A particle in a polyomino of 15 squares with three partitions

A · · · ·
B C D E ·
F G H I J
K L M N O

A to O are unit squares. Walls of zero thickness stand between D and E, between D and H and between F and K. Bound the lowest eigenvalue λ of the continuum −∇² in the lettered region, with ψ = 0 on its walls. Where is the coarse lower bound's slack?

Bounds are rounded outwards (lower ones down, upper ones up). Gaps come from the printed bounds.

Enlarging the region lowers λ, so the enclosing 5×4 box gives λ ≥ π²(1/25 + 1/16) ≥ 1.011. Rounding it into a disc of the same area 15 also lowers it (Faber–Krahn), so λ ≥ 2.4048²π/15 ≥ 1.211. Along a wall-to-wall chord of length ℓ, the kinetic energy is at least π²/ℓ² per unit probability. Summed over the axis-parallel chords through a point, 1/ℓ² is 1/25 + 1/9 = 34/225 in F, G, I, L and N; 1/9 + 1/9 = 2/9 in B and C; 1/25 + 1/4 = 29/100 in H, J, M and O; 1/25 + 1 = 26/25 in K; 1/9 + 1 = 10/9 in A, D and E. So λ ≥ 34π²/225 ≥ 1.491.

The inscribed 4×2 rectangle GHIJLMNO gives λ ≤ 5π²/16 ≤ 3.085. A better trial state mixes the normalized ground states of three rectangles, each extended by zero: u₁ on GHIJLMNO (4×2, level 3.085), u₂ on BCFG (2×2, level 4.935) and u₃ on EIN (1×3, level 10.97). Where they overlap, (∫uᵢuⱼ, ∫∇uᵢ·∇uⱼ) is (0.0395, −0.250) for u₁u₂; (0.469, 0.805) for u₁u₃. These are rounded to the safe side, and ψ = 10u₁ + 2u₂ + u₃ has ∫ψ² ≥ 115.96 and ∫|∇ψ|² ≤ 345.31, so λ ≤ 2.978.

Hersch's method gives each shared edge its own number p, and adds p∫ψ² over that edge to the energy on one side and −p∫ψ² on the other, which changes nothing in total. Each square then separates into intervals with these Robin coefficients at their ends (∞ at walls), and λ is at least the lowest square's level. The table gives each interval's two coefficients and its ground state, with rounded constants and coordinates measured within the square, and adds up the exact levels, each rounded down.

square | x ends: ground state | y ends: ground state | level ≥
A | (∞, ∞): sin(πx) | (−2.74, ∞): sinh(2.72(1−y)) | 9.869 − 7.378 = 2.491
B | (∞, −0.32): sin(1.34x) | (−0.41, 2.74): sin(0.816(1−y) + 0.29) | 1.783 + 0.665 = 2.448
C | (0.32, 2.74): sin(1.35(1−x) + 0.46) | (−0.78, ∞): sin(0.795(1−y)) | 1.814 + 0.631 = 2.445
D | (−2.74, ∞): sinh(2.72(1−x)) | (∞, ∞): sin(πy) | −7.378 + 9.869 = 2.491
E | (∞, ∞): sin(πx) | (−2.74, ∞): sinh(2.72(1−y)) | 9.869 − 7.378 = 2.491
F | (∞, −1.24): sinh(0.869x) | (∞, 0.41): sin(1.80y) | −0.756 + 3.223 = 2.467
G | (1.24, 0.39): cos(1.15x − 0.82) | (0.47, 0.78): cos(1.06y − 0.42) | 1.322 + 1.113 = 2.435
H | (−0.39, −0.06): cosh(0.706(1−x) − 0.085) | (0.25, ∞): sin(1.72(1−y)) | −0.500 + 2.942 = 2.442
I | (0.06, 1.16): cos(0.949x − 0.063) | (0.12, 2.74): sin(1.24(1−y) + 0.43) | 0.899 + 1.541 = 2.440
J | (−1.16, ∞): sinh(0.704(1−x)) | (0.25, ∞): sin(1.72(1−y)) | −0.496 + 2.942 = 2.446
K | (∞, −2.74): sinh(2.72x) | (∞, ∞): sin(πy) | −7.378 + 9.869 = 2.491
L | (2.74, −0.21): sin(1.01x + 0.35) | (∞, −0.47): sin(1.20y) | 1.024 + 1.431 = 2.455
M | (0.21, 0.31): cos(0.704x − 0.29) | (∞, −0.25): sin(1.39y) | 0.496 + 1.941 = 2.437
N | (−0.31, 0.82): sin(0.467(1−x) + 0.52) | (∞, −0.12): sin(1.49y) | 0.218 + 2.221 = 2.439
O | (−0.82, ∞): sin(0.722(1−x)) | (∞, −0.25): sin(1.39y) | 0.520 + 1.941 = 2.461

Hence λ ≥ 2.435, set by G. Subdividing tightens this. Each row below uses the optimal p on its grid for the lower bound, and Rayleigh–Ritz with piecewise biquadratic functions for the upper one. Graded parts grow as 1:3:5:… from both ends.

parts per side | numbers p | functions | lower | upper | gap/upper | time
1 | 18 | 37 | 2.443 | 2.775 | 12% | 6 ms
2 equal | 96 | 193 | 2.539 | 2.732 | 7.1% | 20 ms
4 equal | 432 | 865 | 2.613 | 2.713 | 3.7% | 40 ms
8 equal | 1824 | 3649 | 2.654 | 2.704 | 1.8% | 0.2 s
8 graded | 1824 | 3649 | 2.674 | 2.698 | 0.89% | 0.3 s
16 graded | 7488 | 14977 | 2.6885 | 2.6954 | 0.26% | 0.8 s

The certificate's 2.435 closes 78% of the gap between the chords' 1.491 and the upper bound 2.6954.

With undivided squares, the best p makes all 15 levels equal, and their Lagrange multipliers act as probabilities. On the best trial state the 15 inequalities have a total slack of 2.6954 − 2.443 ≈ 0.25. The shares, uncertified, are:

square | multiplier | trial probability | slack
H | 17.7% | 19.2% | 11.0%
I | 12.6% | 17.3% | 18.2%
M | 14.5% | 16.6% | 2.2%
G | 21.4% | 14.2% | 43.5%
N | 8.6% | 13.2% | 0.9%
L | 8.1% | 7.1% | 6.6%
J | 2.0% | 3.1% | 1.2%
C | 5.6% | 2.7% | 4.3%
O | 1.6% | 2.7% | 0.1%
F | 3.5% | 1.9% | 4.4%
B | 3.2% | 1.3% | 1.5%
E | 0.5% | 0.4% | 1.7%
K | 0.3% | 0.2% | 2.3%
D | 0.3% | 0.1% | 1.9%
A | 0.1% | <0.1% | 0.2%